The Hartree–Fock weight in HSiCl, from energy moments

HSiCl lies in the yz plane, with z pointing from Si to Cl and H on the +y side. It has Si–H = 1.54 Å, Si–Cl = 2.11 Å and ∠HSiCl = 96°. Ĥ is the Coulomb Hamiltonian of 12 electrons (20 more are frozen) in 9 orbitals: 9a′² 10a′² 11a′² 3a″² 12a′² 13a′² of Hartree–Fock (RHF) in cc-pVDZ, and the 3 virtual combinations closest to the STO-3G space. Its rounded integrals define a finite-basis problem, not the continuum one. Energies are in mEh, with totals counted from E(RHF) = −749.011 Eh. The Fock levels are 9a′ −1091 (91% on Cl), 10a′ −673 (53% on Si), 11a′ −516 (57% on Cl), 3a″ −473 (95% on Cl), 12a′ −469 (82% on Cl), 13a′ −350 (67% on Si), 4a″ 107 (95% on Si), 14a′ 282 (76% on Si) and 15a′ 423 (59% on Si). Percentages are uncertified weights of orbitals on atoms and, below, of vectors in excitations i → a of the RHF determinant (only the largest are listed).

ψ is the lowest of 1316 ¹A′ states (in Cs), with energy E₀. Bound w = |⟨Φ|ψ⟩|², for the RHF determinant Φ, from its Lanczos coefficients a_k (diagonal) and b_k, which encode its energy moments, and a sharp floor under the second level. Bounds are rounded outwards. Widths are taken from the printed bounds; other table entries, intermediate steps and diagnostics use unrounded values.

As exceptions, (V/D)², the share of the variance and the share of the slack come from the printed numbers.

The second ¹A′ level (83% 3a″ → 4a″), rounded down, is β = 266. A verified Cholesky factorization of Ĥ − β plus a rank-one term proves that only ψ lies below it (this step needs the whole matrix, and is not timed below). So w is Φ's whole weight below 266. These are the heaviest excitations in ψ, each with the norm V and mean energy D of its part of ĤΦ, and the first-order weight (V/D)² (all uncertified):
excitation | coupling V | energy D | (V/D)² | weight in ψ
13a′² → 4a″² | 38 | 408 | 0.0087 | 0.0064
10a′ 13a′ → 4a″² | 47 | 755 | 0.0039 | 0.0049
11a′ 13a′ → 15a′² | 54 | 1301 | 0.0017 | 0.0025
13a′² → 15a′² | 55 | 1131 | 0.0024 | 0.0025
10a′² → 4a″² | 51 | 1080 | 0.0022 | 0.0022

Their V² make up 28% of the variance, b₁² = 208.06². With a₁ = 0, Cantelli's inequality gives w ≥ 266²/(266² + 208.06²) ≈ 0.620. Next, a₂ = 1231.26, so the Ritz values are 615.63 ∓ √(615.63² + 208.06²) = −34.21 and 1265.47. As E₀ is below the first, averaging (Ĥ − 1265.47)² in Φ gives w ≤ (208.06² + 1265.47²)/1299.68² ≈ 0.974 (Gauss). For the other side, the pivots of the Lanczos matrix minus β start from d₁ = −266, with d₂ = 1231.26 − 266 + 208.06²/266 = 1128.0. Closing the chain with a* = β + b₂²/d₂ = 266 + 523.97²/1128.0 = 509.4 makes β an eigenvalue, with the levels −54.2, 266 and 1528.9 (Gauss–Radau) and the lowest eigenvector (1, −0.2606, 0.2423). No spectrum with these moments has less weight below β (Chebyshev–Markov–Stieltjes), so w ≥ 1/(1 + 0.2606² + 0.2423²) ≈ 0.887.

Repeating this for 10 steps (17 ms to find a_k and b_k), the lowest levels also enclose E₀ (Lehmann, Ritz). The last column uses the uncertified w = 0.95731:
k | a_k | b_k | d_k | a* | E₀ ≥ | E₀ ≤ | w ≥ | w ≤ | width/(1 − w)
1 | 0 | 208 | −266 | 103 | −162.8 | 0 | 0.620 | 1 | 8.9
2 | 1231 | 524 | 1128 | 509 | −54.3 | −34.2 | 0.887 | 0.974 | 2.0
3 | 1960 | 1002 | 1451 | 958 | −43.3 | −38.2 | 0.937 | 0.966 | 0.68
4 | 2638 | 1449 | 1680 | 1516 | −41.2 | −39.2 | 0.949 | 0.962 | 0.30
5 | 3472 | 1801 | 1956 | 1923 | −40.51 | −39.71 | 0.9536 | 0.9598 | 0.15
6 | 4331 | 2235 | 2407 | 2341 | −40.26 | −39.88 | 0.9555 | 0.9588 | 0.077
7 | 5001 | 2425 | 2660 | 2476 | −40.15 | −39.97 | 0.9564 | 0.9582 | 0.042
8 | 4876 | 2559 | 2400 | 2995 | −40.106 | −40.014 | 0.95684 | 0.95783 | 0.023
9 | 5204 | 2022 | 2209 | 2118 | −40.084 | −40.042 | 0.95707 | 0.95757 | 0.012
10 | 4325 | 2144 | 2207 | 2348 | −40.074 | −40.053 | 0.95718 | 0.95745 | 0.0063

At k = 3, 70% of the slack is in the lower bound, whose spectrum puts 0.038 at 266. The true second level has 0.0014, and the heaviest excited levels have 0.0042 at 353 (82% 13a′² → 4a″²), 0.0040 at 725 (46% 10a′ → 15a′) and 0.0026 at 957 (8.1% 11a′ 12a′ → 14a′²), uncertified. Lowering β to 113 or 21 would leave w ≥ 0.877 or 0.611. Knowing E₀ = −40.06 would give Eckart's w ≥ 266/306.06 ≈ 0.869, and Gordon's w ≤ 1/(1 + (40.06/208.06)²) ≈ 0.965, and then [0.946, 0.960] at k = 2, [0.9546, 0.9583] at k = 3 and [0.9563, 0.9578] at k = 4.

Varying Si–Cl, with new orbitals each time:
Si–Cl | b₁ | a₂ | b₂ | β | w ≥ (Cantelli) | w at k = 2 | w later | heaviest excitation
1.80 Å | 212 | 1412 | 623 | 350 | 0.732 | [0.916, 0.979] | [0.9616, 0.9661] at k = 5 | 0.61% 13a′² → 4a″²
2.11 Å | 208 | 1231 | 524 | 266 | 0.620 | [0.887, 0.974] | [0.9555, 0.9588] at k = 6 | 0.64% 13a′² → 4a″²
2.50 Å | 202 | 1086 | 458 | 188 | 0.462 | [0.838, 0.969] | [0.9462, 0.9512] at k = 6 | 0.56% 10a′ 13a′ → 4a″²
2.80 Å | 199 | 1030 | 435 | 147 | 0.353 | [0.793, 0.967] | [0.9417, 0.9462] at k = 7 | 0.51% 13a′² → 14a′²
3.40 Å | 195 | 988 | 413 | 89 | 0.172 | [0.679, 0.966] | [0.9350, 0.9396] at k = 9 | 1.2% 13a′² → 14a′²

So w falls at each step up to 2.50 Å.